Extended Bose–Hubbard model on the three-leg ladder at filling 1/2

Each site of the infinite three-leg ladder (A sites on the middle leg, B sites on the outer two) holds any number of bosons, n = b†b. An A site (1/3 of all) has 2 middle bonds and 2 rung bonds, and a B site has 2 outer bonds and 1 rung bond.
H = −Σ_middle K_ij − ½ Σ_outer K_ij − 3 Σ_rung K_ij + (1/3) Σ_middle n_i n_j + (1/6) Σ_outer n_i n_j + Σ_rung n_i n_j + Σ u_i, with K_ij = b_i†b_j + h.c. and u = 3n(n − 1).
Bound e, the lowest energy per site at mean density ⟨n⟩ = 1/2.

Bounds and percentage ranges are rounded outwards (lower ends down, upper ends up). Gaps and other percentages come from the printed numbers.

Anderson's bound writes H as a sum of overlapping cluster Hamiltonians h, each at least its lowest level. A chemical potential handles the density: replacing u by v = u + 3.8n shifts e by 1.9. Each h conserves N = Σ n, so small N can be diagonalized (levels at or near the minimum are rounded down, to certified floors). For the tail of large N, h is bounded by a sum of one-site floors, since ±K_ij ≤ n_i + n_j, and n_i n_j ≥ 0.
A middle bond has h = −K₁₂ + (1/3)n₁n₂ + (1/8)(v₁ + v₂). On |1, 1⟩, |2, 0⟩ (symmetrized) it is [77/60, −2; −2, 1.7]. For N = 0…4 the lowest levels are 0, −0.5251, −0.519, 0.021, 1.096. For whole n the floor is 0.375n² − 0.9n ≥ n − 2.325 on each end, so h ≥ N − 4.65, which is at least 0.35 from N = 5 on.
An outer bond has h = −½K₁₂ + (1/6)n₁n₂ + (1/8)(v₁ + v₂). On |1, 1⟩, |2, 0⟩ (symmetrized) it is [67/60, −1; −1, 1.7]. For N = 0…2 the lowest levels are 0, −0.0251, 0.367. For whole n the floor is 0.375n² − 0.4n ≥ 0.7n − 0.725 on each end, so h ≥ 0.7N − 1.45, which is at least 0.65 from N = 3 on.
A rung bond, from A to B, has h = −3K₁₂ + n₁n₂ + (3/8)v₁ + ¾v₂. On |0, 2⟩, |1, 1⟩, |2, 0⟩ it is [10.2, −3√2, 0; −3√2, 5.275, −3√2; 0, −3√2, 5.1]. For N = 0…3 the lowest levels are 0, −0.946, −0.01, 2.825. For whole n the floor is 1.125n² − 2.7n ≥ 3n − 6.975 on A and 2.25n² − 2.4n ≥ 3n − 3.15 on B, so h ≥ 3N − 10.125, which is at least 1.875 from N = 4 on.
So e ≥ −1.9 + 1/3 × (−0.5251) + 2/3 × (−0.0251) + 2/3 × (−0.946) ≥ −2.723.

For the star of bonds around an A site, let h be 0.89u + 2.35n at the centre, plus the mean of 0.09u + 0.46n − K + (1/3)n n_centre over its 2 middle neighbours, plus the mean of 1.44u + 4.34n − 5.52K + 1.8n n_centre over its 2 rung neighbours. For N = 0…6 the lowest levels are 0, −1.768, −2.104, −2.105, −1.926, −1.587, −1.098, and none is below −0.464 from there to N = 13. For whole n the floor is 2.67n² − 6.84n ≥ 0.9n − 5.07 on the centre, 0.135n² − 0.405n ≥ 0.9n − 3.15 on each of 2 tips and 2.16n² − 2.75n ≥ 0.9n − 1.49 on each of 2 tips, so h ≥ 0.9N − 14.35, which is at least −1.75 from N = 14 on.
For the star of bonds around a B site, let h be 0.2u + 0.54n at the centre, plus the mean of 0.08u + 0.37n − 0.5K + (1/6)n n_centre over its 2 outer neighbours, plus 0.01u + 0.135n − 0.24K + 0.1n n_centre for its rung neighbour. For N = 0…4 the lowest levels are 0, −0.1127, −0.111, −0.04, 0.089, and none is below 0.269 from there to N = 8. For whole n the floor is 0.6n² − 0.8n ≥ 0.15n − 0.35 on the centre, 0.12n² − 0.185n ≥ 0.15n − 0.215 on each of 2 tips and 0.03n² − 0.135n ≥ 0.15n − 0.675 on one tip, so h ≥ 0.15N − 1.455, which is at least −0.105 from N = 9 on.
The stars add up to H with u replaced by u + 3.08n, so e ≥ −1.54 + 1/3 × (−2.105) + 2/3 × (−0.1127) ≥ −2.317.

Trial states bound e from above. The best Gutzwiller product of one-site states that was found has probabilities P(0), P(1), … ≈ 0.622, 0.343, 0.034, 0.001, <0.001, … with |⟨b⟩| = 0.63 on B, and 0.447, 0.444, 0.101, 0.008, <0.001, … with |⟨b⟩| = 0.80 on A. From its unrounded amplitudes, on-site energy 0.4036, neighbours' interaction 0.2546 and hopping −2.6795 give e ≤ −2.021. Products of clusters of 2 sites, holding 1/4 of the outer bonds and 1/2 of the rung bonds, give −2.073. Matrix-product states of bond dimension 2, 4, 8 and 12 give −2.170, −2.188, −2.193 and −2.193.

In the table, a cluster's bonds first have equal weights within a class, each with its share of its ends. Then each u, n, K_ij and n_i n_j gets its own weight. The chemical potential is optimized for every entry. Sectors up to the listed N (lower for a row's smaller clusters) are certified one by one, on symmetric states, which hold the lowest level by Perron–Frobenius. Gaps from the reweighted bounds to −2.193 are relative to T = 2.69, the size of the hopping energy in the matrix-product state.
clusters | sites | N ≤ | states in the largest sector | e ≥ (equal) | e ≥ (reweighted) | gap | seconds
bonds | 2, 2, 2 | 24 | 25 | −2.721 | −2.667 | 18% | 0.6
4-rings | 4 | 10 | 146 | −2.382 | −2.382 | 7.0% | 0.1
stars | 5, 4 | 13 | 756 | −2.340 | −2.317 | 4.6% | 0.8
two 4-rings on one bond | 6, 6 | 18 | 17017 | −2.306 | −2.291 | 3.6% | 17
sections 2 sites long | 6 | 15 | 3936 | −2.291 | −2.291 | 3.6% | 0.8

Once averaged over the lattice's symmetries, a state has the same ⟨n⟩, ⟨u⟩ and ⟨K⟩ throughout each class, and reweighting exploits that. The optimum of the equally weighted two 4-rings on one bond has these uncertified averages:
part | averages | its best share of the class's u or K
α: 2 A sites of degree 2 | ⟨n⟩ = 0.68, ⟨u⟩ = 0.48 | 0.02
β: 1 A site of degree 3 | ⟨n⟩ = 0.67, ⟨u⟩ = 0.56 | 0.05
γ: 2 B sites of degree 2 | ⟨n⟩ = 0.43, ⟨u⟩ = 0.12 | 0.12
δ: 1 B site of degree 3 | ⟨n⟩ = 0.39, ⟨u⟩ = 0.13 | 0.15
2 middle bonds α–β | ⟨K⟩ = 1.21 | <0.01
2 rung bonds α–γ | ⟨K⟩ = 1.06 | 0.08
1 rung bond β–δ | ⟨K⟩ = 1.01 | 0.10
2 outer bonds δ–γ | ⟨K⟩ = 0.71 | 0.47
ε: 2 A sites of degree 3 | ⟨n⟩ = 0.69, ⟨u⟩ = 0.56 | 0.93
ζ: 4 B sites of degree 2 | ⟨n⟩ = 0.41, ⟨u⟩ = 0.13 | 0.73
1 middle bond ε–ε | ⟨K⟩ = 1.21 | 1.00
4 rung bonds ε–ζ | ⟨K⟩ = 1.03 | 0.82
2 outer bonds ζ–ζ | ⟨K⟩ = 0.74 | 0.53
After reweighting, ⟨u⟩ = 0.60 on A sites, ⟨u⟩ = 0.13 on B sites, ⟨K⟩ = 1.27 on middle bonds, ⟨K⟩ = 1.04 on rung bonds and ⟨K⟩ = 0.74 on outer bonds. Leaving the weights of n, of u or of the bonds unoptimized gives −2.292, −2.299 or −2.304. With all weights free, also making equivalent sites agree on every P(n) up to n = 4 adds nothing visible. Thus −2.291 ≤ e ≤ −2.193, and the Gutzwiller bound is too high by 6.3% to 11% of T.

With the hopping scaled by s, using reweighted sections 2 sites long:
s | e ≥ | Gutzwiller e ≤ | its largest |⟨b⟩|
1/4 | −0.370 | −0.197 | 0.60
1/2 | −0.961 | −0.739 | 0.71
3/4 | −1.613 | −1.362 | 0.77
5/4 | −2.983 | −2.698 | 0.82
3/2 | −3.682 | −3.387 | 0.83
2 | −5.095 | −4.784 | 0.85
As e is concave in s, the true hopping energy at s = 1 is at least (−5.095 + 2.193)/1 = −2.902 and at most (−2.193 + 0.961)/0.5 = −2.464.